Slowest relaxation of a stirred mixture of 5 species

N particles react by
A + C ⇌ 2B, k = 8 forward, 18 back
A + D ⇌ B + C, k = 2 forward, 2 back
A + E ⇌ B + D, k = 8 forward, 6 back
A + E ⇌ 2C, k = 3 forward, 1 back
B + D ⇌ 2C, k = 9 forward, 4 back
B + E ⇌ C + D, k = 6 forward, 2 back
C + E ⇌ 2D, k = 4 forward, 3 back
at rates k·nn′/N, or k·n(n − 1)/N for like reactants. Bound the master equation's least nonzero decay rate Δ, over all compositions, as N → ∞.

All bounds are rounded outwards (lower ones down, upper ones up). The percentage width comes from the printed bounds.

Write dp/dt = −Hp/N. Detailed balance holds at A:B:C:D:E = 3:2:3:2:1, so H is similar to a sum of positive terms hᵢⱼ, one for each pair of particles. It conserves n(B) + 2n(C) + 3n(D) + 4n(E). Two particles: H = [[8,−36], [−8,36]] on AC,BB; H = [[2,−2], [−2,2]] on AD,BC; H = [[11,−6,−2], [−8,15,−8], [−3,−9,10]] on AE,BD,CC; H = [[6,−2], [−6,2]] on BE,CD; H = [[4,−6], [−4,6]] on CE,DD; and H = 0 on any other pair. So a pair term has norm 44.

Upper bounds. The fractions obey a′ = −8ac − 2ad − 11ae + 18b² + 2bc + 6bd + c², b′ = 16ac + 2ad + 8ae − 36b² − 2bc − 15bd − 6be + 4c² + 2cd, c′ = −8ac + 2ad + 6ae + 18b² − 2bc + 18bd + 6be − 10c² − 2cd − 4ce + 3d², d′ = −2ad + 8ae + 2bc − 15bd + 6be + 4c² − 2cd + 8ce − 6d², e′ = −11ae + 6bd − 6be + c² + 2cd − 4ce + 3d². Near an equilibrium, linear observables are eigenfunctions up to an error of order 1/√N, so each nonzero eigenvalue x of the linearized dynamics is at least Δ. Among the species present, its matrix is minus the Jacobian. For absent species it is instead minus the rate matrix of one such particle in that background, which counts as lost when a reaction leaves two of them. A search for equilibria with low x gave these examples. By composition A:B:C:D:E,
1:0:0:0:0 has [[0,0,0,0,0], [0,0,0,0,0], [0,0,8,0,0], [0,0,0,2,0], [0,0,0,0,11]], x²(x − 2)(x − 8)(x − 11) = 0, so Δ ≤ 2.
0:0:0:0:1 has [[11,0,0,0,0], [0,6,0,0,0], [0,0,4,0,0], [0,0,0,0,0], [0,0,0,0,0]], x²(x − 4)(x − 6)(x − 11) = 0, so Δ ≤ 4.
768:128:48:8:1 has [[411,−4752,5792,768,8448], [−792,9438,−12432,288,−5376], [362,−4662,7380,−3792,−5184], [8,18,−632,3648,−7296], [11,−42,−108,−912,9408]]/953, so Δ ≤ 3.503.
3:2:3:2:1 has [[39,−90,14,−6,33], [−60,186,−72,18,−12], [14,−108,96,−48,−18], [−4,18,−32,66,−60], [11,−6,−6,−30,57]]/11, x²(1331x³ − 53724x² + 599500x − 2009808) = 0, so Δ ≤ 6.780.
3:4:12:16:16 has [[304,−264,−8,−18,33], [−352,648,−168,30,0], [−32,−504,368,−150,6], [−96,120,−200,282,−144], [176,0,8,−144,105]]/51, x²(44217x³ − 1479969x² + 14416034x − 42929072) = 0, so Δ ≤ 6.120.

Lower bounds. H² sums products of pair terms that coincide (≥ 0), share one particle (T) or are disjoint (R ≥ 0). If T + tR ≥ κH for n particles and some fixed t, averaging over the n-subsets of N particles gives T + tR(n − 3)/(N − 3) ≥ κH(N − 2)/(n − 2). For large N the left side is at most H², so Δ ≥ κ/(n − 2). For n = 3, κ is the least generalized eigenvalue away from the zero mode. On the worst classes of connected states on which H acts:
AAD,ABC,BBB: H = [[4,−2,0], [−4,10,−108], [0,−8,108]], T = [[8,−20,216], [−40,612,−7992], [32,−592,7776]], κ² − 74κ + 128 = 0, κ = 37 − √1241
AAE,ABD,ACC,BBC: H = [[22,−6,−2,0], [−16,17,−8,−4], [−6,−9,26,−36], [0,−2,−16,40]], T = [[242,−78,−54,96], [−208,112,−64,76], [−162,−72,454,−756], [128,38,−336,584]], 76κ³ − 2337κ² + 17940κ − 19175 = 0, κ = 1.270
ABE,ACD,BBD,BCC: H = [[17,−2,−12,−2], [−6,12,−36,−4], [−8,−8,66,−8], [−3,−2,−18,14]], T = [[180,58,−612,36], [174,76,−1080,212], [−408,−240,2610,−408], [54,106,−918,160]], 76κ³ − 3397κ² + 10406κ + 71583 = 0, κ = −3.229
ACE,ADD,BBE,BCD,CCC: H = [[23,−6,−36,−6,−6], [−4,10,0,−2,0], [−8,0,48,−2,0], [−8,−4,−12,19,−24], [−3,0,0,−9,30]], T = [[340,−114,−900,24,−192], [−76,56,168,−26,72], [−200,56,936,−70,96], [32,−52,−420,288,−576], [−96,54,216,−216,600]], 175κ⁴ − 9261κ³ + 159269κ² − 1006816κ + 1864940 = 0, κ = 3.156
ADE,BCE,BDD,CCD: H = [[13,−2,−12,−2], [−2,12,−6,−4], [−8,−4,36,−8], [−3,−6,−18,14]], T = [[92,18,−264,44], [18,100,−132,−20], [−176,−88,810,−184], [66,−30,−414,160]], 53κ³ − 1796κ² + 15001κ − 32095 = 0, κ = 3.351
AEE,BDE,CCE,CDD: H = [[22,−6,−2,0], [−16,21,−8,−4], [−6,−9,18,−6], [0,−6,−8,10]], T = [[242,−102,−38,36], [−272,240,−64,−44], [−114,−72,198,−72], [144,−66,−96,80]], 29κ³ − 831κ² + 7076κ − 16412 = 0, κ = 3.766
BEE,CDE,DDD: H = [[12,−2,0], [−12,6,−18], [0,−4,18]], T = [[72,−20,36], [−120,76,−252], [48,−56,216]], κ² − 18κ + 64 = 0, κ = 9 − √17
CEE,DDE: H = [[8,−6], [−8,6]], T = [[32,−24], [−32,24]], κ = 4
That proves nothing.
For n = 4, t = 1, κ is the least generalized eigenvalue away from the zero mode. On the worst classes of connected states on which H acts:
AAAD,AABC,ABBB: H = [[6,−2,0], [−6,18,−108], [0,−16,108]], T + R = [[24,−40,216], [−120,1352,−8856], [96,−1312,8640]], κ² − 84κ + 288 = 0, κ = 42 − 6√41
AAAE,AABD,AACC,ABBC,BBBB: H = [[33,−6,−2,0,0], [−24,19,−8,−4,0], [−9,−9,42,−36,0], [0,−4,−32,48,−216], [0,0,0,−8,216]], T + R = [[726,−156,−108,96,0], [−624,232,−128,36,864], [−486,−144,1420,−1620,7776], [384,36,−1440,3248,−47520], [0,32,256,−1760,38880]], κ = 4.119
AABE,AACD,ABBD,ABCC,BBBC: H = [[28,−2,−12,−2,0], [−6,22,−36,−4,0], [−16,−16,68,−8,−6], [−6,−4,−18,30,−108], [0,0,−2,−16,114]], T + R = [[602,116,−768,−18,288], [348,352,−1512,108,648], [−1024,−672,3266,−408,−204], [−54,108,−918,1902,−10692], [128,96,−68,−1584,9960]], κ = 1.771
So Δ ≥ 0.885.

Lower bounds on Δ as n grows. Knabe's version uses only the n-particle gap ε and the pair term's norm, and the other columns are κ/(n − 2):
n | largest matrix | gap ε of H ≥ | Knabe (ε − 44)/(n − 2) | t = 0 | t = 1 | t = 100 | seconds
3 | 5 | 5.854 | none | fails (≈ −3.2) | fails (≈ −3.2) | fails (≈ −3.2) | 0.03
4 | 8 | 7.724 | none | 0.396 | 0.885 | 1.79 | 0.09
5 | 12 | 9.607 | none | 1.63 | 1.80 | 1.80 | 0.1
7 | 24 | 13.4 | none | 1.83 | 1.83 | 1.83 | 0.2
10 | 55 | 19.16 | none | 1.85 | 1.85 | 1.85 | 0.5
15 | 150 | 28.86 | none | 1.88 | 1.88 | 1.88 | 2

So 1.88 ≤ Δ ≤ 2, a width of 6.0% of the upper bound. A worst state (uncertified) at n = 15, t = 100 has mean composition 93:1:<1:6:≈0%, against 100:0:0:0:0% for the best equilibrium above.